Two electrons in an oblate quantum dot

Two electrons in a trap with frequencies 1, 1 and 2.5 have the relative Hamiltonian H = p² + ¼[x² + y² + 6.25z²] + λ/r on ℝ³, in oscillator units, with λ = 20. E₁ ≤ E₂ ≤ … are its singlet levels that are even in z, with angular momentum 0 about that axis.

Bounds, including ρ, are rounded outwards (lower ones down, upper ones up). Gaps come from the printed numbers.

At λ = 0, the levels 2.5(i + ½) + (j + 1), with i even and j = 0, 2, …, begin with 2.25 at (0, 0), 4.25 at (0, 2), 6.25 at (0, 4), 7.25 at (2, 0), 8.25 at (0, 6), 9.25 at (2, 2), 10.25 at (0, 8), 11.25 at (2, 4) and 12.25 at (0, 10). The tangent 20/r ≥ 30/3.46 − 10r²/3.46³ takes 0.96568 off each squared trap frequency, leaving modes 2.2988 and 0.1853. So E₁ ≥ 10.005 from 8.6705 + 0.5 × 2.2988 + 1 × 0.1853 and E₂ ≥ 10.375 from 8.6705 + 0.5 × 2.2988 + 3 × 0.1853.

Trial functions are rᵏ Y(l, m = 0) exp(−0.4r²), with θ the angle from the z axis and |l| ≤ k ≤ D. H sends rᵏ to [l(l + 1) − k(k + 1)]rᵏ⁻² + λrᵏ⁻¹ + (1.6k + 2.4)rᵏ + (−0.39 + 1.3125 cos²θ)rᵏ⁺², and between l = 0, 2 and 4, cos²θ has diagonal 1/3, 11/21, 39/77 and couplings √(4/45) and √(16/245).

Levels rise with λ, and if Eₙ₊₁ ≥ ρ, a state with mean η < ρ and variance σ² proves Eₙ ≥ η − σ²/(ρ − η). So start from E₉ ≥ 12.25, and raise λ while the Ritz value of E₈ (D = 28) stays under that.
λ | Ritz values just below η | η − σ²/(ρ − η) | from here on
2 | 8.44, 9.21, 10.20, 11.13 | 12.0603 − (3.4×10⁻⁷)/(12.25 − 12.0603) | E₈ ≥ 12.06
4 | 8.30, 9.46, 10.12, 11.09 | 11.9755 − (1.4×10⁻⁶)/(12.06 − 11.9755) | E₇ ≥ 11.975
6 | 7.56, 9.22, 10.37, 10.98 | 11.9253 − (2.9×10⁻⁷)/(11.975 − 11.9253) | E₆ ≥ 11.925
8 | 6.73, 8.41, 10.08, 11.20 | 11.7894 − (2.9×10⁻⁷)/(11.925 − 11.7894) | E₅ ≥ 11.789
9 | 7.12, 8.81, 10.48 | 11.5984 − (3.9×10⁻⁸)/(11.789 − 11.5984) | E₄ ≥ 11.598
11.5 | 8.05, 9.75 | 11.4322 − (6.9×10⁻⁸)/(11.598 − 11.4322) | E₃ ≥ 11.432
16 | 9.55 | 11.2594 − (1.0×10⁻⁸)/(11.432 − 11.2594) | E₂ ≥ 11.259

At λ = 20, take ρ = 11.259. The same inequality, Temple's, now bounds E₁ from the unrounded η and σ². E₁'s gap is relative to its Coulomb shift 8.51.
D | functions | E₁ | σ² for E₁ | gap | time
4 | 9 | ≤ 11.536 | 5.2 | – | 10 ms
6 | 16 | [4.24, 10.99] | 1.9 | 79% | 10 ms
8 | 25 | [9.53, 10.82] | 0.57 | 15% | 10 ms
12 | 49 | [10.719, 10.766] | 0.023 | 0.55% | 20 ms
16 | 81 | [10.76352, 10.76438] | 0.00042 | 0.010% | 40 ms
24 | 169 | [10.76435751, 10.76435763] | 5.4×10⁻⁸ | 1.4×10⁻⁶% | 0.12 s
32 | 289 | [10.764357620, 10.764357621] | 3.4×10⁻¹² | 1.2×10⁻⁸% | 0.23 s
Neither 4.25 nor 10.375 could have served as Temple's ρ for E₁. E₁'s trial state has weights 0.4750, 0.3589, 0.1282, 0.0311, 0.0058, 0.0009, 0.0001 in l = 0, 2, 4, 6, 8, 10, 12, and under 0.0001 in each other l.